Entropy of the three-species Widom–Rowlinson gas on the bilayer square lattice

The infinite bilayer square lattice has sites A and B in each cell (x,y). The bonds are A–A(1,0), A–A(0,1), A–B, B–B(1,0), B–B(0,1) and their translates, where a bare letter means cell 0. Each site is empty (0, with n = 0) or holds a particle a, b or c (n = 1). cᵢⱼ is 1 for two particles of different species and otherwise 0. The Boltzmann weight has a factor (1 − cᵢⱼ) for each bond. Z sums these weights on a box of N sites with free boundaries. Bound p = lim (ln Z)/N, the entropy per site.

Bounds are rounded outwards (lower ones down, upper ones up). Gaps and percentages come from the printed numbers, unless stated otherwise.

Give the states 0, a, b, c independent probabilities (1/2, 1/2, 0, 0) on every site, which breaks no exclusion. No state has an entropy above p, so p ≥ 0.6931.

Order the sites by y, then x, then letter, and write the weight as a product of one factor W per site, which depends on that site and on a few earlier ones, its shield. Summing over the last site turns its W into a number R(shield), and so on backwards, so each site multiplies Z by between min R and max R. Moving a positive factor from some sites in one W to their translates in another leaves p unchanged, and can make R more even. Each site is numbered 0, and its shield 1, 2, … is the first k of its list, but always includes those before the semicolon, with which it interacts.
A: A(−1,0), A(0,−1); B(−1,0), A(1,−1), B(0,−1), B(1,−1), A(2,−1), B(2,−1), A(3,−1)
B: A, B(−1,0), B(0,−1); B(1,−1), B(2,−1), A(1,−1), A(−1,0), A(2,−1), B(3,−1)
Shield states are listed up to permuting the species. States that break an exclusion within the shield cannot occur, and are left out.

With nothing moved, only the sites that interact with site 0 matter.
A: W = (1 − c₀₁)(1 − c₀₂), so R(00) = 4, R(0a) = R(a0) = R(aa) = 2, R(ab) = 1.
B: W = (1 − c₀₁)(1 − c₀₂)(1 − c₀₃), so R(000) = 4, R(0ab) = R(a0b) = R(aab) = R(ab0) = R(aba) = R(abb) = R(abc) = 1, and otherwise R = 2.
Hence 1 × 1 ≤ e^(2p) ≤ 4 × 4, and 0.000 ≤ p ≤ 1.387.

At k = 2, move factors from 1 of A to 0 of A; 2 of A to 0 of A; 2 of B to 0 of B and 3 of B to 0 of B.
A: W = (1 − c₀₁)(1 − c₀₂) · (2/3)^(2n₀ − n₁ − n₂), so R(00) = 1 + 3×4/9 = 7/3, R(0a) = R(a0) = 3/2 + 2/3 = 13/6, R(aa) = 9/4 + 1 = 13/4, R(ab) = 9/4.
B: W = (1 − c₀₁)(1 − c₀₂)(1 − c₀₃) · (3/4)^(2n₀ − n₂ − n₃), so R(000) = 1 + 3×9/16 = 43/16, R(00a) = R(0a0) = R(a0a) = R(aa0) = 4/3 + 3/4 = 25/12, R(0aa) = R(aaa) = 16/9 + 1 = 25/9, R(a00) = 1 + 9/16 = 25/16, R(a0b) = R(ab0) = 4/3, and otherwise R = 16/9.
Hence 13/6 × 4/3 ≤ e^(2p) ≤ 13/4 × 25/9, and 0.530 ≤ p ≤ 1.101.

Next, arbitrary moved factors are optimized for each side separately, the lower one by a local search. The upper bound is then the Markov entropy decomposition, which replaces the entropy per site by that of a site given its shield. Gaps are relative to Δ ≈ 0.786, the midpoint of the best bounds.
k | shield states | p ≥ | p ≤ | gap/Δ | time
2 | 20 | 0.715 | 1.006 | 37% | 0.2 s
3 | 26 | 0.723 | 0.914 | 24% | 0.2 s
4 | 60 | 0.727 | 0.858 | 17% | 0.3 s
5 | 154 | 0.743 | 0.813 | 8.9% | 0.5 s
6 | 396 | 0.764 | 0.810 | 5.9% | 0.9 s
7 | 826 | 0.775 | 0.810 | 4.5% | 2 s
8 | 1,666 | 0.776 | 0.797 | 2.7% | 41 s
9 | 4,614 | 0.776 | 0.796 | 2.5% | 9 s

Adding B(0,−1) for A and B(2,−1) for B at k = 5 divides the gap by 1.9, while adding A(3,−1) for A and B(3,−1) for B at k = 9 removes 4.8% of it. The Bethe approximation, 0.7697, lies 0.80% of Δ below the best lower bound. At k = 6, the upper bound is 1.387 with nothing moved, 1.006 with one-site factors, 0.847 with pairs, 0.811 with triples and 0.810 with four-site factors, as with all factors. Leaving one site that doesn't interact with site 0 out of a k = 6 shield raises the unrounded upper bound by these shares of Δ: for A, B(−1,0) 5.6%, A(1,−1) 6.8%, B(0,−1) 5.5%, B(1,−1) 0.096%; for B, B(1,−1) 4.1%, B(2,−1) 0.013%, A(1,−1) 0.12%.

The local distribution that attains the k = 9 upper bound has, uncertified, ⟨nᵢ⟩ = 0.394, against 0.500 in the product state. With an added weight w^(nᵢ) for each site, w = 2/3 gives p ≤ 0.649 and w = 3/2 gives p ≤ 0.973. As p is convex in ln w, with slope ⟨nᵢ⟩, chords to p ≥ 0.776 prove 0.31 ≤ ⟨nᵢ⟩ ≤ 0.49, averaged over sites.